Carrying a lower bound's operators from one molecule to another: two C–H σ bonds and one C–N σ bond of dimethylamine with its C3–H10 bond stretched to 2.80 Å

Dimethylamine (C₂H₇N, SMILES CNC, with its heavy atoms numbered from the left), with its C3–H10 bond stretched from 1.09 to 2.80 Å. Bond lengths in Å: N–C3 1.45; C3–H9 1.10. We keep 6 electrons in 6 localized RHF/cc-pVDZ orbitals, and freeze the other 20. Filled in the mean field: 1 = σ(N–C3), 2 = σ(C3–H9), 3 = σ(C3–H10). Empty: 4 = σ*(C3–H10), 5 = σ*(C3–H9), 6 = σ*(N–C3).

Let a_p and b_p remove an up and a down electron from orbital p, and E_pq = a_p†a_q + b_p†b_q. Then H = Σ h_pq E_pq + ½ Σ (pq|rs) (E_pq E_rs − δ_qr E_ps) is defined by these rounded integrals, with h_pq = h_qp and (pq|rs) = (qp|rs) = (rs|pq). Any others are set to zero. That can drop small repulsion integrals, apart from their mean field, which we add to h. With that and the rounding, this H is only a model of the active space. Energies are in millihartree.
h11 = −2929, h22 = −2764, h33 = −1733, h44 = −2012, h55 = −1863, h66 = −1957, h12 = −138, h13 = −25, h14 = 10, h15 = −29, h16 = 200, h23 = −4, h24 = 4, h25 = −266, h26 = 65, h34 = −456, h35 = −46, h36 = 43, h45 = −5, h46 = 5, h56 = 21
(11|11) = 757, (11|22) = 398, (11|33) = 264, (11|44) = 378, (11|55) = 399, (11|66) = 676, (22|22) = 707, (22|33) = 275, (22|44) = 380, (22|55) = 634, (22|66) = 421, (33|33) = 385, (33|44) = 379, (33|55) = 268, (33|66) = 270, (44|44) = 447, (44|55) = 370, (44|66) = 391, (55|55) = 624, (55|66) = 420, (66|66) = 661
(12|12) = 13, (13|13) = 8, (14|14) = 17, (15|15) = 15, (16|16) = 169, (23|23) = 16, (24|24) = 28, (25|25) = 152, (26|26) = 23, (34|34) = 158, (35|35) = 12, (36|36) = 10, (45|45) = 22, (46|46) = 24, (56|56) = 22
(11|12) = 19, (11|14) = −11, (11|15) = −10, (11|16) = 44, (11|24) = −11, (11|25) = 88, (11|26) = −38, (11|34) = 129, (11|36) = −28, (11|45) = −33, (11|56) = −9, (22|12) = 10, (22|14) = −10, (22|15) = 26, (22|16) = −90, (22|23) = −20, (22|24) = −12, (22|25) = 17, (22|34) = 135, (22|35) = 36, (22|45) = −9, (22|46) = 26, (33|13) = 9, (33|14) = 11, (33|16) = −39, (33|23) = 16, (33|24) = 15, (33|25) = 41, (33|34) = −43, (33|35) = −9, (33|45) = 13, (33|46) = −13, (33|56) = 8, (44|12) = 9, (44|13) = 9, (44|16) = −69, (44|23) = 13, (44|24) = 10, (44|25) = 84, (44|34) = 43, (44|56) = 12, (55|15) = 20, (55|16) = −87, (55|23) = −19, (55|24) = −10, (55|34) = 129, (55|35) = 34, (55|45) = −12, (55|46) = 20, (66|12) = 13, (66|14) = −8, (66|15) = −11, (66|16) = 30, (66|25) = 99, (66|26) = −26, (66|34) = 135, (66|36) = −24, (66|45) = −29
(12|15) = 9, (12|16) = −11, (12|25) = 13, (12|26) = −15, (12|56) = −12, (13|14) = 11, (13|16) = −13, (13|46) = −12, (14|24) = 10, (14|36) = −10, (14|46) = −17, (15|25) = −8, (15|26) = −10, (15|56) = −15, (16|25) = −37, (16|34) = −39, (16|56) = −12, (23|24) = 19, (23|25) = 19, (23|45) = 12, (24|25) = 8, (24|35) = 9, (24|45) = 20, (24|46) = −10, (25|34) = 43, (25|35) = −12, (25|56) = 10, (26|56) = 18, (34|35) = 16, (34|36) = −13, (34|45) = −15, (34|46) = 8, (35|45) = 10, (36|46) = 13

E₀ is the lowest energy of this finite-basis H for 6 electrons with total spin 0. ⟨H⟩ is linear in the moments γ_pq = ⟨E_pq⟩ and Γ(pq|rs) = ⟨E_pq E_rs⟩ − δ_qr γ_ps, the spin-free one- and two-electron reduced density matrices (RDMs). As H is real, we can take the state to be real, with γ_pq = γ_qp and Γ(pq|rs) = Γ(rs|pq) = Γ(qp|sr). Minimizing ⟨H⟩ over all values of the moments that meet a chosen set of necessary conditions is a semidefinite program, and gives a lower bound (the variational 2-RDM method, or bootstrap).

Our operators are the excitations E_pq, the triplet excitations M_pq = √6 b_p†a_q, the singlet pairs S_pq = b_q a_p + b_p a_q, the triplet pairs T_pq = √6 a_q a_p, the hole pairs S† and T†, and c_p = √2 a_p and c†. The square roots only clear fractions. Averaging a state over all directions of its spin leaves γ and Γ unchanged, so we always do so, for trial states too. Then γ and Γ determine the averages of our operators' products.

The N-representability conditions that we impose are:
- Sum rules, two for the number of electrons and one for the total spin: Σ γ_pp = 6, Σ_r Γ(pq|rr) = 5γ_pq and Σ_r Γ(pr|rq) = −γ_pq.
- Box bounds: 0 ≤ γ_pp ≤ 2, 0 ≤ Γ(pp|qq) ≤ 4, and any other γ is within ±1 and Γ within ±2.
- ⟨A†A⟩ ≥ 0 for each single operator A above.
- The square O†O has ⟨O†O⟩ ≥ 0 for every real combination O of the operators in a chosen basis, so that their moment matrix ⟨A†B⟩ is positive semidefinite. It has a block for each type of operator, and the constant 1 counts as type E. Complete blocks give the P (S, T), Q (S†, T†) and G (E, M) conditions.

This H is small enough to diagonalize, so we do that first. To make a trial state, we take the main kets of the exact lowest state, and optimize and round their amplitudes. This trial state, which we don't normalize, gives an upper bound. In its kets, pq creates the singlet pair a_p†b_q† + a_q†b_p†, and pp creates a_p†b_p†.
ψ = 200|11 22 33⟩ − 92|11 22 44⟩ + 23|11 22 34⟩ − 18|11 33 55⟩ − 17|22 33 66⟩ − 13|11 22 45⟩ + 8|11 22 46⟩ + 8|11 44 55⟩ + 8|22 44 66⟩ + 4|11 22 35⟩ + 4|11 23 45⟩ + 4|11 25 44⟩ − 4|13 22 46⟩ + 3|16 25 33⟩ − 2|11 22 36⟩ − 2|11 22 55⟩ − 2|11 23 55⟩ − 2|11 25 33⟩ − 2|11 25 34⟩ − 2|11 33 44⟩ − 2|11 33 45⟩ − 2|11 33 66⟩ − 2|11 34 55⟩ − 2|12 33 55⟩ + 2|15 26 33⟩ − 2|22 34 66⟩ + 2|33 55 66⟩ − |16 22 44⟩ − |16 25 44⟩ + |22 45 66⟩
Its energy is U ≈ −9441.096, and its correlation energy, counted from its first ket, is 112. The orbitals hold 1.98, 1.98, 1.62, 0.37, 0.03 and 0.02 electrons. By the gap we mean U minus the lower bound, and by a gain or loss a rise or fall of the lower bound. We also solve with complete blocks beforehand, and use that bound and E₀ to judge our progress and decide when to stop.

We start from 42 operators, and add 15 by a quick search that, after each solve, takes the candidate with the highest estimated gain per operator. That gives this basis:
Complete blocks: S, S†
Block E: 1, E12, E14, E15, E16, E23, E24, E25, E33, E34, E43, E45, E52, E54, E64
The bound is then −9732.1.

At each step we look for single operators or small groups that would rule out the current minimizer, and shortlist them, mainly by cheap estimates that use ψ. We try each candidate by solving again, and keep the one that raises the bound most per operator. Those that we show or work through are picked afterwards: the winner, and a sample that favours large gains and violations. Choices are made before rounding, and ties or very near ties are broken arbitrarily. Gains, losses and computed bounds follow from the rounded gaps, so a very small gain or loss shows as zero. Moments, matrix entries, weights and other diagnostics are each rounded from unrounded values, so they can disagree in the last digits, or show as zero when small. Numbers are computed in floating point unless they are called proved. Proved bounds are rounded outwards, and the windows between them come from the printed numbers, as do percentages. By the minimizer we mean the optimal moments, taken near their analytic centre if they aren't unique.

In tables, O combines the new operators, and perhaps some already in the basis, so that its square has a negative average at the minimizer.

Steps 1 to 11, showing only what we keep:
step | gap | add | O | ⟨O†O⟩ | in ψ | gain
1 | 291.0 | E65 | E25 + E65 | −3.9 | 0.05 | 102.1
2 | 188.9 | E13 | E13 + E16 | −4.1 | 0.03 | 68.2
3 | 120.7 | E66 | E23 + E66 | −3.9 | 0.05 | 51.5
4 | 69.2 | E26 | E15 + E26 | −4.0 | <0.01 | 22.4
5 | 46.8 | E61 | E16 − 0.8 E25 − 0.2 E52 + 0.2 E61 | −0.067 | 0.050 | 9.7
6 | 37.1 | E46 | E13 − E46 | −4.0 | 0.03 | 9.4
7 | 27.74 | E44 | E16 + 0.6 E44 + 0.5 E33 − 1.1 | −0.12 | 0.029 | 5.63
8 | 22.11 | E11 | E23 + 0.9 E66 + 0.56 E11 + 0.2 E54 − 1.1 | −0.032 | 0.025 | 1.61
9 | 20.50 | E35 | E35 − 0.5 E66 − 0.4 E65 | −0.040 | 0.023 | 0.83
10 | 19.67 | T24, T25 | T25 − 0.2 T24 | −0.026 | 0.0081 | 1.42
11 | 18.25 | E21 | E24 + 0.8 E21 − 0.3 E35 − 0.1 E64 | −0.012 | 0.022 | 0.59

Step 12. The gap is 17.66. We try 48 candidates, and show 5.
The off-diagonal moments that lower the minimizer's energy most, relative to ψ, are Γ(16|16) = −0.22 (−0.17 in ψ; coefficient 169 in ⟨H⟩, counting every term with this moment), Γ(25|25) = −0.22 (−0.17 in ψ; coefficient 152 in ⟨H⟩) and Γ(16|22) = 0.034 (0.013 in ψ; coefficient −180 in ⟨H⟩).
Gains from some candidates: E36 → 0.13; M11 and M66 → 1.01; M64 and M66 → 0.96; T35 → 0.18; T16† and T26† → 0.16.
A larger group can help where its members can't. So when progress is slow, we may also add many of a block's operators at once, and repeatedly drop those that the certificate needs least. Of the groups along the way that are small enough for one step (never over 14) and keep over 15% of the gain that the pruning starts with, we take the one that gains most per operator. Blocks that are hardly violated or lack fewer than four operators are left out. A dash means that the operators added gain too little to be worth pruning, or that pruning left no such group.
block | lowest eigenvalue if complete | missing operators | gain from all | group left by pruning | its gain | per operator
E | −0.028 | 12 | 2.93 | E22, E31, E32, E36, E41, E42, E51, E55, E56 | 2.52 | 0.28
M | −0.13 | 36 | 8.31 | M16, M22, M25, M33, M44, M52, M54, M55, M61, M64, M66 | 5.25 | 0.48
T | −0.046 | 13 | 2.06 | T14, T16 | 1.24 | 0.62
T† | −0.020 | 15 | 0.76 | – | – | –
We keep T14 and T16.

Steps 13 and 14, showing only what we keep:
step | gap | add | O | ⟨O†O⟩ | in ψ | gain
13 | 16.42 | E51 | E26 + 0.1 E44 − 0.05 E51 − 0.04 | −0.0031 | 0.011 | 0.38
14 | 16.04 | E42 | E16 − 0.3 E35 + 0.2 E46 + 0.1 E34 + 0.1 E61 − 0.06 E42 | −0.0018 | 0.0076 | 0.39

Step 15. The gap is 15.65. We try 45 candidates, and show 7.
Gains from some candidates: E53 → 0.25; E56 → 0.31; M16, M43 and M61 → 0.72; T34 → 0.08; T12† and T34† → 0.01; T12†, T34† and T35† → 0.02; T25† and T34† → 0.10.
We again try pruning whole blocks.
block | lowest eigenvalue if complete | missing operators | gain from all | group left by pruning | its gain | per operator
E | −0.034 | 10 | 2.11 | E22, E31, E32, E36, E41, E53, E55, E56, E62, E63 | 2.11 | 0.21
M | −0.15 | 36 | 6.73 | M16, M22, M25, M26, M34, M44, M52, M54, M55, M61, M66 | 4.14 | 0.38
T | −0.036 | 11 | 0.68 | – | – | –
T† | −0.079 | 15 | 0.51 | – | – | –
We keep M16, M22, M25, M26, M34, M44, M52, M54, M55, M61 and M66.

Step 16, showing only what we keep:
step | gap | add | O | ⟨O†O⟩ | in ψ | gain
16 | 11.51 | M43 | M16 − 0.7 M34 + 0.4 M43 − 0.1 M61 | −0.11 | 0.036 | 0.56

At step 13 we also tried adding many operators at once and pruning them, but got no better small group. With 28 operators added, the gap is 10.95. We stop here to keep the program small. The gap misses our target of 10.30 by a factor of about 1.06, so we loosen our target for the next molecule by that factor. We try removing each operator in turn, and drop S14, S24 and S56†, which add little. The gap is then 11.36.

The dual solution is a certificate: it writes ⟨H⟩ as the bound plus nonnegative terms, such as weighted squares. A term's slack is its value in ψ, so the slacks add up to the gap and show where the bound, or ψ, falls short. In a tight certificate, an operator's square can therefore have a large weight only if the operator nearly annihilates ψ. A certificate's split into squares isn't unique, so squares that we quote in different places can come from different splits.

The sum-of-squares certificate for the conditions that we chose, rounded to rational numbers and verified in exact arithmetic, proves E₀ ≥ −9452.46. These are some of its main squares:
weight | operator | slack
220 | E11 + 0.96 E66 + 0.51 E44 − 3 + … | 0.6
89 | S34† − 0.62 S33† − 0.18 S44† + 0.17 S25† + … | 0.2
78 | E33 + 0.94 E44 + 0.31 E24 − 1.95 + … | 0.2
34 | S34 − 0.8 S44 − 0.5 S33 + 0.17 S66 + … | 0.7
The sum E11 + E66 counts the electrons in σ(N–C3) and σ*(N–C3) together, and that number fluctuates much less than its parts: its variance is 0.0031 in ψ, against 0.031 for E11 alone.
To see why S33† and S44† go together, note that S33†|11 22 44⟩ = S44†|11 22 33⟩. These kets have amplitudes −92 and 200 in ψ, so they cancel in S33† + 0.46 S44†. Its square averages to 0.040 in ψ, against 0.71 for S33† alone.
The sum E33 + E44 counts the electrons in σ(C3–H10) and σ*(C3–H10) together, and that number fluctuates much less than its parts: its variance is 0.011 in ψ, against 0.59 for E33 alone.

With the trial state, we have proved −9452.46 ≤ E₀ ≤ −9441.09, a window of 11.37, or 10% of ψ's correlation energy. Our earlier diagonalization gave E₀ ≈ −9442.67, so the lower bound is off by 9.79 and the upper by 1.58.

The next molecule: Spiropentane (C₅H₈, SMILES C1CC12CC2, with its heavy atoms numbered from the left), with its C3–C5 bond stretched from 1.48 to 1.70 Å. Bond lengths in Å: C2–C3 1.47; C4–C5 1.52. We keep 6 electrons in 6 localized RHF/6-31G orbitals, and freeze the other 32. Filled in the mean field: 1 = σ(C2–C3), 2 = σ(C3–C5), 3 = σ(C4–C5). Empty: 4 = σ*(C4–C5), 5 = σ*(C3–C5), 6 = σ*(C2–C3). We choose molecules whose active orbitals, when localized, have the same pattern of σ and π bonds, if any. We number each one's orbitals to match the last as well as we can, by their integrals and mean-field density, and carry each operator over by those numbers. H now has these integrals:
h11 = −2567, h22 = −2590, h33 = −2577, h44 = −1750, h55 = −2083, h66 = −1663, h12 = −85, h13 = 21, h15 = −58, h16 = 262, h23 = −254, h24 = 74, h25 = −89, h26 = 11, h34 = 94, h35 = 76, h36 = −6, h45 = −27, h46 = −15, h56 = 60
(11|11) = 667, (11|22) = 369, (11|33) = 241, (11|44) = 244, (11|55) = 388, (11|66) = 620, (22|22) = 563, (22|33) = 398, (22|44) = 401, (22|55) = 548, (22|66) = 374, (33|33) = 650, (33|44) = 602, (33|55) = 416, (33|66) = 245, (44|44) = 605, (44|55) = 423, (44|66) = 248, (55|55) = 575, (55|66) = 400, (66|66) = 626
(12|12) = 17, (15|15) = 19, (16|16) = 152, (23|23) = 20, (24|24) = 15, (25|25) = 153, (26|26) = 16, (34|34) = 150, (35|35) = 18, (45|45) = 18, (56|56) = 22
(11|12) = 11, (11|13) = 7, (11|15) = −5, (11|16) = −12, (11|23) = 19, (11|24) = −15, (11|25) = 111, (11|26) = −24, (11|34) = 7, (11|36) = 12, (11|56) = −5, (22|12) = 19, (22|13) = −5, (22|15) = 25, (22|16) = −86, (22|23) = 28, (22|24) = −32, (22|25) = 12, (22|34) = −58, (22|35) = −14, (22|45) = 18, (22|56) = −6, (33|13) = −11, (33|15) = 12, (33|16) = −46, (33|23) = 21, (33|25) = −72, (33|26) = 13, (33|34) = −4, (33|35) = −38, (33|36) = −13, (33|45) = 18, (44|13) = −10, (44|15) = 12, (44|16) = −46, (44|23) = 20, (44|25) = −76, (44|26) = 12, (44|34) = 4, (44|35) = −33, (44|36) = −11, (44|45) = 18, (55|12) = 13, (55|13) = −5, (55|15) = 19, (55|16) = −99, (55|23) = 26, (55|24) = −28, (55|25) = 14, (55|34) = −69, (55|35) = −13, (55|45) = 19, (66|12) = 6, (66|13) = 6, (66|15) = −8, (66|16) = −9, (66|23) = 21, (66|24) = −16, (66|25) = 118, (66|26) = −18, (66|34) = 8, (66|36) = 13
(12|15) = 16, (12|16) = −12, (12|25) = 11, (12|26) = −13, (12|56) = −15, (13|16) = 5, (15|16) = −9, (15|26) = −13, (15|34) = −7, (15|56) = −18, (16|23) = −9, (16|24) = 6, (16|25) = −43, (16|26) = −5, (16|56) = −9, (23|24) = −13, (23|25) = 12, (23|34) = 12, (23|35) = −15, (23|45) = 13, (24|25) = −5, (24|34) = 4, (24|35) = 11, (24|45) = −13, (25|26) = −8, (25|34) = 56, (25|35) = 7, (25|36) = 6, (25|45) = −16, (25|56) = 7, (26|56) = 17, (34|45) = −15, (34|46) = −7, (34|56) = 6, (35|45) = −15

As before, we first diagonalize H, solve with complete blocks, and make a trial state:
ψ = 500|11 22 33⟩ − 63|11 33 55⟩ − 44|11 22 44⟩ − 41|22 33 66⟩ − 9|11 25 34⟩ + 7|11 23 45⟩ + 7|11 44 55⟩ − 6|11 23 55⟩ + 6|11 33 45⟩ − 6|12 33 56⟩ + 6|33 55 66⟩ − 5|11 22 55⟩ + 5|11 33 56⟩ + 5|16 25 33⟩ − 4|11 23 44⟩ − 4|11 33 44⟩ − 4|22 33 55⟩ + 4|22 44 66⟩ + 3|11 22 45⟩ − 3|11 33 66⟩ + 3|22 33 56⟩ − 2|11 25 36⟩ − 2|12 33 66⟩ + 2|15 22 34⟩ − |16 24 33⟩ + |25 34 66⟩
Its energy is U ≈ −9684.592, and its correlation energy, counted from its first ket, is 55. The orbitals hold 1.98, 1.96, 1.98, 0.02, 0.04 and 0.02 electrons.

With the same 82 operators, the bound is −9744.2 and the gap is 59.6. This is what removing some of them would lose, for the last H and for this one:
operator | loss before | loss now
E11 | 3.09 | 4.9
E21 | 0.98 | 0.7
E42 | 0.34 | 0.6
E46 | 8.56 | 1.1
M34 | 0.26 | 1.0
M54 | 0.44 | 0.1
S12 | 0.39 | 0.3
S15† | 0.51 | 0.5
S35† | 4.33 | 1.0
T24 | 0.25 | 0.0

Steps 1 to 3, showing only what we keep:
step | gap | add | O | ⟨O†O⟩ | in ψ | gain
1 | 59.6 | E36 | E25 + E36 | −3.9 | 0.04 | 47.3
2 | 12.25 | E32 | E16 − E32 | −0.32 | 0.036 | 2.99
3 | 9.26 | E56 | E56 + 0.9 E12 − 0.6 E21 − 0.6 E65 | −0.010 | 0.021 | 1.25

Step 4. The gap is 8.01. We try 31 candidates, and show 7.
Slack in each block or other part of the certificate, leaving out any that rounds to zero: single operators 0.4, E 4.4, M 0.8, S 0.9, S† 1.3, T 0.2.
Off the diagonal, the energy is lowered most by γ23 = 0.014 (0.006 in ψ; coefficient −508 in ⟨H⟩), Γ(34|34) = −0.199 (−0.174 in ψ; coefficient 150 in ⟨H⟩) and γ35 = −0.019 (0.000 in ψ; coefficient 152 in ⟨H⟩).
add | O | ⟨O†O⟩ | in ψ | gain
E63 | E25 − 0.5 E34 + 0.4 E16 + 0.1 E52 + 0.07 E63 | −0.0088 | 0.0090 | 0.70
M23, M33 | M33 + 0.5 M44 + 0.3 M23 | −0.020 | 0.0081 | 1.21
M24 | M16 − 0.6 M24 − 0.1 M61 | −0.011 | 0.0053 | 0.33
M36 | M25 − 0.7 M36 − 0.15 M52 | −0.014 | 0.0078 | 0.17
M51 | M16 − 0.09 M61 + 0.014 M51 + 0.01 M52 | −0.00077 | 0.0010 | 0.07
M53 | M34 + 0.5 M25 − 0.11 M43 − 0.09 M52 + 0.02 M53 | −0.0020 | 0.0044 | 0.13
T24†, T25†, T34† | T34† + 0.4 T25† + 0.2 T24† | −0.013 | 0.0031 | 0.71
We keep E63, which moves an electron from σ(C4–C5) to σ*(C2–C3).

Step 5. The gap is 7.31. We try 30 candidates, and show 9.
Terms with most slack, taking at most one from each block: the square of E25 + 0.75 E34 + 0.53 E33 − 1.92 + … with weight 101 has 0.8; the square of S36† + 0.77 S26† + 0.74 S16† − 0.6 S35† + … with weight 10 has 0.42; the square of M34 + 0.57 M25 + 0.53 M55 + 0.41 M66 + … with weight 44 has 0.39.
add | O | ⟨O†O⟩ | in ψ | gain
E31 | E31 + 0.7 E21 − 0.6 E24 − 0.4 E56 − 0.2 E12 | −0.0043 | 0.025 | 0.11
M11 | M11 + 0.9 M66 − 0.6 M44 | −0.014 | 0.0078 | 0.70
M23, M33 | M33 + 0.5 M44 + 0.3 M23 | −0.021 | 0.0081 | 1.37
M24 | M16 − 0.5 M24 − 0.1 M61 | −0.0081 | 0.0045 | 0.37
M36 | M25 − 0.7 M36 − 0.14 M52 | −0.0087 | 0.0056 | 0.08
M45 | M44 − 0.6 M66 + 0.3 M45 | −0.0066 | 0.014 | 0.11
S56† | S22† + 0.14 S55† − 0.07 S56† − 0.03 S45† | −0.0056 | 0.0062 | 0.40
T34 | T34 + 0.7 T25 | −0.012 | 0.0013 | 0.52
T24†, T25†, T34† | T34† + 0.4 T25† + 0.2 T24† | −0.014 | 0.0031 | 0.81
We keep M11, which flips the spin in σ(C2–C3). The new certificate has M11 in the square of M66 + 0.96 M11 + 0.45 M55 + 0.41 M22 + …, with weight 81.

Step 6. The gap is 6.61. We try 29 candidates, and show 6.
add | O | ⟨O†O⟩ | in ψ | gain
E53 | E26 − 0.7 E16 − 0.5 E14 − 0.08 E61 − 0.06 E53 | −0.0057 | 0.0073 | 0.28
M23 | M11 + 0.9 M66 − 0.3 M23 − 0.2 M54 | −0.0081 | 0.012 | 0.67
M32 | M22 − M66 + 0.6 M32 | −0.022 | 0.027 | 0.44
M35 | M16 − 0.8 M25 − 0.7 M35 + 0.1 M52 − 0.1 M61 | −0.025 | 0.0027 | 0.31
T15 | T16 − 0.5 T25 + 0.1 T15 | −0.00056 | 0.0018 | 0.04
T34 | T34 + 0.7 T25 | −0.011 | 0.0013 | 0.45
We keep M23, which moves an electron from σ(C4–C5) to σ(C3–C5) and flips its spin. Since M23 puts an electron into the nearly full σ(C3–C5), it nearly annihilates ψ, and its square averages to only 0.10 there. The new certificate has M23 in the square of M66 + 0.96 M11 + 0.65 M55 − 0.19 M23 + …, with weight 99, and its cross terms with M23 supply 37 of the coefficient 38 of Γ(11|23) in ⟨H⟩.

Steps 7 to 9, showing only what we keep:
step | gap | add | O | ⟨O†O⟩ | in ψ | gain
7 | 5.94 | E62 | E25 − 0.6 E34 + 0.6 E35 + 0.4 E16 + 0.1 E52 − 0.06 E62 | −0.0048 | 0.0063 | 0.49
8 | 5.45 | T34 | T34 + 0.8 T25 | −0.012 | 0.0014 | 0.43
9 | 5.02 | E22 | E16 + 0.7 E34 − 0.17 E11 + 0.17 E22 + 0.1 E61 + 0.07 E43 | −0.0011 | 0.0040 | 0.30

With 9 operators added, the gap is 4.72. We stop here, because the gap meets our loosened target of 4.97, though it misses the original one of 4.67. Complete blocks would leave 3.19. We try removing each operator in turn, and drop 16 that add little. We keep these, with a gap of 5.08:
Block E: all but E31, E41, E53 and E55
Block M: M11, M16, M22, M23, M25, M34, M43, M44, M52, M54, M55, M61, M66
Block S: all but S13, S14, S24, S26, S34, S35, S36 and S46
Block S†: all but S12†, S13†, S14†, S15†, S16†, S24†, S26†, S46† and S56†
Block T: T16, T24, T25, T34

The sum-of-squares certificate for the conditions that we chose, rounded to rational numbers and verified in exact arithmetic, proves E₀ ≥ −9689.67. These are some of its main squares:
weight | operator | slack
446 | E16 − 0.12 E25 + 0.11 E66 − 0.45 + … | 0.3
421 | E34 + 0.16 E25 + 0.15 E66 − 0.36 + … | 0.3
300 | E11 + 0.99 E66 + 0.27 E25 − 2.02 + … | 0.4
264 | E25 − 0.27 E44 − 0.24 E33 + 0.47 + … | 0.5
Since E16 puts an electron into the nearly full σ(C2–C3), it nearly annihilates ψ, and its square averages to only 0.016 there.

With the trial state, we have proved −9689.67 ≤ E₀ ≤ −9684.59, a window of 5.08, or 9.2% of ψ's correlation energy. Our earlier diagonalization gave E₀ ≈ −9684.94, so the lower bound is off by 4.73 and the upper by 0.35.

Here is a summary, with the gap that each H has if we give it the final basis, or complete blocks:
molecule | gap at first | added | dropped | kept | gap then | with the final basis | with complete blocks
1 | 291.0 | 28 | 3 | 82 | 11.36 | 16.74 | 7.17
2 | 59.6 | 9 | 16 | 75 | 5.08 | 5.08 | 3.19